Band minimum with anisotropic spin–orbit coupling, in a square lattice with plane group p4mm

A spin-½ particle in the infinite plane has H = p² + 0.8 p₁σy − 0.4 p₂σx + V, where p₁ and p₂ are the components of −i∇ along ∇x and across it (on the side of ∇y), and

V = 1.5 C₁ + 0.8 C₂ − C₃
C₁ = cos x cos y
C₂ = cos 2x + cos 2y
C₃ = cos 2x cos y + cos x cos 2y

Lengths are in units of a/2π and energies of (2πħ/a)²/2m, for a square of side a. Reciprocal vectors G = (h, j) have integer entries, and |G|² = h² + j². Bound its least energy E₁ over all Bloch vectors.

Bounds are rounded outwards (lower ones down, upper ones up), and squared distances are rounded up. Percentages come from the printed numbers.

Term by term V ≥ −(1.5×1 + 0.8×2 + 1×2) = −5.1, and subdividing the cell proves V ≥ v = −1.79. First bound E₀, the least energy of p² + V, whose eigenfunction is positive and so fully symmetric.

function | t = p² | mean square
f₁ = 1 | 0 | 1
f₂ = cos x + cos y | 1 | 1
f₃ = cos x cos y | 2 | 1/4
f₄ = cos 2x + cos 2y | 4 | 1
f₅ = cos 2x cos y + cos x cos 2y | 5 | 1/2
f₆ = cos 2x cos 2y | 8 | 1/4
f₇ = cos 3x + cos 3y | 9 | 1
f₈ = cos 3x cos y + cos x cos 3y | 10 | 1/2
f₉ = cos 3x cos 2y + cos 2x cos 3y | 13 | 1/2

C₁f₁ = f₃
C₂f₁ = f₄
C₃f₁ = f₅
Vf₁ = 1.5 f₃ + 0.8 f₄ − f₅
C₁f₃ = (1/4) f₁ + (1/4) f₄ + (1/4) f₆
C₂f₃ = f₃ + (1/2) f₈
C₃f₃ = (1/4) f₂ + (1/4) f₅ + (1/4) f₇ + (1/4) f₉
Vf₃ = 0.375 f₁ − 0.25 f₂ + 0.8 f₃ + 0.375 f₄ − 0.25 f₅ + 0.375 f₆ − 0.25 f₇ + 0.4 f₈ − 0.25 f₉

Orthogonal to f₁ and f₃, p² + V ≥ t + v ≥ 1 − 1.79 = −0.79. So E = −0.876 is a lower bound if the Schur complement of p² + V − E on f₁ and f₃ is nonnegative. Each other function lowers that by at most the product of its couplings over t + v − E, which leaves [[a, b], [b, c]], with
a = 0.876 − 0.64/3.086 − 0.5/4.086 ≥ 0.5462
c = 0.919 − 0.0625/0.086 − 0.140625/3.086 − 0.03125/4.086 − (9/256)/7.086 − 0.0625/8.086 − 0.08/9.086 − 0.03125/12.086 ≥ 0.1149
|b| = |0.375 − 0.3/3.086 − 0.125/4.086| ≤ 0.2472
As a > 0 and ac ≥ b², E₀ ≥ −0.876. From above, f₁ + u f₃ has energy (0.75 u + 0.7 u²)/(1 + 0.25 u²), and u = −0.5 gives E₀ ≤ −0.188. More functions give −0.3708 ≤ E₀ ≤ −0.3707.

Without V the least energy is min [p² − 0.8 |p|] = −0.16, so E₁ ≥ −1.950. Multiplying the minimizing spinor plane wave by that eigenfunction gives E₁ ≤ E₀ − 0.16 ≤ −0.530. Completing squares, H = (p₁ + 0.4σy)² + (p₂ − 0.2σx)² − 0.2 + V. A gauge field, even a matrix one, can't bring the kinetic energy below that of the spinor's modulus, so this diamagnetic inequality gives E₁ ≥ E₀ − 0.2 ≥ −0.571. Or give a share s of p² to the spin terms and the rest to V, and add the two parts' least energies. These rows include the best of s = 0.1, 0.2, …, 0.9:

s | spin part ≥ | lattice part ≥ | E₁ ≥
0.3 | −0.534 | −0.471 | −1.005
0.5 | −0.320 | −0.575 | −0.895
0.7 | −0.229 | −0.744 | −0.973

V's symmetries that keep the two axes, with the spin turned to match, and time reversal leave 1/4 of the zone, a quadrilateral with corners Γ = (0, 0), X = (1/2, 0), X′ = (0, 1/2) and M = (1/2, 1/2). Keep 218 spinor waves, and use H ≥ p² − 0.8 |p| − 1.79 on the rest, with |p| ≥ |G| − max |k|, in a Schur complement at energy 0.5, to get a lower matrix. Cut the domain into cells, and let μ be the lower matrix's least eigenvalue at k, which is at most the lowest band there. For any point c, μ − |k − c|² is concave in k, so its least value at the corners bounds the whole cell. With rounded entries, eight triangles give E₁ ≥ −0.540:

corners | μ there | c | squared distance to c | least difference
Γ, X′, M | −0.407, −0.381, −0.395 | (0.24, 0.24) | 0.116, 0.126, 0.136 | −0.531
Γ, (1/4, 0), (1/4, 1/4) | −0.407, −0.518, −0.488 | (0.25, 0.06) | 0.067, 0.004, 0.037 | −0.525
(1/4, 0), (3/8, 0), (3/8, 1/8) | −0.518, −0.537, −0.529 | (0.38, 0.03) | 0.018, 0.001, 0.010 | −0.539
(1/4, 0), (3/8, 1/8), (1/4, 1/4) | −0.518, −0.529, −0.488 | (0.33, 0.08) | 0.013, 0.005, 0.036 | −0.534
(1/4, 1/4), (3/8, 1/8), (1/2, 1/4) | −0.488, −0.529, −0.501 | (0.38, 0.13) | 0.032, 0.001, 0.029 | −0.530
(1/4, 1/4), (1/2, 1/4), M | −0.488, −0.501, −0.395 | (0.4, 0.25) | 0.023, 0.010, 0.073 | −0.511
(3/8, 0), X, (3/8, 1/8) | −0.537, −0.530, −0.529 | (0.41, 0.03) | 0.003, 0.009, 0.011 | −0.540
(3/8, 1/8), X, (1/2, 1/4) | −0.529, −0.530, −0.501 | (0.45, 0.07) | 0.009, 0.008, 0.035 | −0.538

Ritz's value at about (0.402, 0), found by the bisection below, gives E₁ ≤ −0.537495. The slack is the distance to the best upper bound, as a share of E₀ − E₁ ≈ 0.167. Now bisect the worst cell repeatedly, each half keeping its parent's bound if that is better. Here the corner values and distances aren't rounded.

method | E₁ ≥ | slack | time
diamagnetic | −0.571 | 20% | –
sharing, s = 0.5 | −0.895 | 214% | –
two triangles | −0.560 | 13% | 0.1 s
eight triangles | −0.5388 | 0.78% | 0.6 s
30 triangles | −0.537500 | 0.0030% | 2.4 s

So −0.537500 ≤ E₁ ≤ −0.537495. At Γ the band is at least −0.407, so the minimum isn't there. The spin terms gain between 1.04 and 1.05 times what they do without V. At other couplings:

spin–orbit terms times | E₀ − E₁ | without V | a near-best k
0.5 | [0.041, 0.042] | 0.040 | (0.20, 0)
1 | [0.166, 0.167] | 0.160 | (0.40, 0)
1.5 | [0.376, 0.377] | 0.360 | (0.39, 0)